A one-dimensional cluster A₅B with contact forces

The real line holds five bosons A of mass 5 and one particle B of mass 1. H = Σpᵢ²/2mᵢ + Σgᵢⱼδ(xᵢ − xⱼ) over 15 pairs (ħ = 1), where g(AA) = −4 and g(AB) = −1. Is A₅B stable, and where is the bottom E of its spectrum?

Decimal bounds, including those on the margin of stability, are rounded outwards (lower ones down, upper ones up). Percentages come from the printed bounds.

A pair of reduced mass μ has the cusp exp(−κ|x|), with κ = −μg: κ(AA) = 4 × 5/2 = 10 and κ(AB) = 1 × 5/6 = 5/6. So A₂ is bound at −½ × 10 × 4 = −20 and AB is bound at −½ × 5/6 × 1 = −5/12.

Hall–Post: the internal kinetic energy is the sum of the pairs' relative ones with weights (mᵢ + mⱼ)/26, and each weight divides that pair's energy. That gives E ≥ −10 × 20/(5/13) − 5 × (5/12)/(3/13) = −19045/36 ≥ −529.0278.

Barta: E is at least the least Hψ/ψ of any positive ψ. The product ψ of the 15 cusps cancels every δ, and decays in each gap at the rate a = Σκ of the pairs spanning it. With vᵢ = −∂ᵢ ln ψ/mᵢ, the three orderings up to reflection have
ordering | a | v | Hψ/ψ = −Σ½mv² | probability
AAAAAB | 245/6, 185/3, 125/2, 130/3, 25/6 | −49/6, −25/6, −1/6, 23/6, 47/6, 25/6 | −12005/72 − 3125/72 − 5/72 − 2645/72 − 11045/72 − 625/72 = −14725/36 | 259/304
AAAABA | 245/6, 185/3, 125/2, 130/3, 245/6 | −49/6, −25/6, −1/6, 23/6, 5/2, 49/6 | −12005/72 − 3125/72 − 5/72 − 2645/72 − 25/8 − 12005/72 = −15005/36 | 185/2128
AAABAA | 245/6, 185/3, 125/2, 185/3, 245/6 | −49/6, −25/6, −1/6, 5/6, 25/6, 49/6 | −12005/72 − 3125/72 − 5/72 − 25/72 − 3125/72 − 12005/72 = −15145/36 | 65/1064
The least value, in AAABAA, proves E ≥ −15145/36 ≥ −420.6945. The probabilities go as 1/Πa, and averaging gives E ≤ −4925/12 ≤ −410.4166.

The v need not be a gradient. Squaring ∂ᵢ + mᵢvᵢ proves E ≥ −max Σ½mv² whenever the separation speeds of two neighbours, before and after their exchange, add up to at least −2g: 8 for AA and 2 for AB. The optimum rounds to this, with v reversed and negated in mirror images.
ordering | v | Σ½mv²
AAAAAB | −8.18, −4.18, −0.18, 3.82, 7.82, 4.49 | 410.48505
AAAABA | −8.14, −4.14, −0.14, 3.86, 2.69, 8.02 | 410.21505
AAABAA | −8.1, −4.1, −0.1, 0.9, 4.07, 8.07 | 410.7045
In AAAAAB, for instance, AA has 2 × 4 = 8 and AB has −3.33 + 5.33 = 2 with AAAABA. Hence E ≥ −410.7045.

For an upper bound, let the rate in a gap depend freely on the two groups that it separates: a = 40.8 for A–A₄B, 4.5 for B–A₅, 61.7 for A₂–A₃B, 43.5 for AB–A₄ and 62.6 for A₃–A₂B.
ordering | probability | v | Σ½mv² | contacts Σga
AAAAAB | 0.8417 | −8.16, −4.18, −0.18, 3.82, 7.8, 4.5 | 408.9 | −163.2 − 246.8 − 250.4 − 174 − 4.5 = −838.9
AAAABA | 0.0928 | −8.16, −4.18, −0.18, 3.82, 2.7, 8.16 | 416.8 | −163.2 − 246.8 − 250.4 − 43.5 − 40.8 = −744.7
AAABAA | 0.0655 | −8.16, −4.18, −0.18, 0.9, 4.18, 8.16 | 420.8 | −163.2 − 246.8 − 62.6 − 61.7 − 163.2 = −697.5
The unrounded entries give E ≤ −410.4608, and sums of 3, 8 and 24 such functions, which lack in–out correlation between identical particles, give −410.4618, −410.4623 and −410.4638 (0.66 s).

Against E ≤ −410.4638, relative gaps are 29% for Hall–Post, 2.5% for Barta and 0.0026% for the unrounded v, whose bound is −410.4743 (20 ms). Uncertified, the optimum's multipliers (and the trial state) give probability 0.840 (0.842) to AAAAAB, 0.094 (0.093) to AAAABA and 0.066 (0.065) to AAABAA, while ⟨δ⟩ is 20.03 (20.03) for AA and 3.93 (3.93) for AB.

The same bound on the fragments gives thresholds of −400 for B + A₅, at least −206.7011 for A + A₄B, −2405/12 for AB + A₄, at least −103.7671 for A₂ + A₃B and at least −101.6723 for A₃ + A₂B. So A₅B is stable, by at least 10.4638 and at most 10.4743, against B + A₅.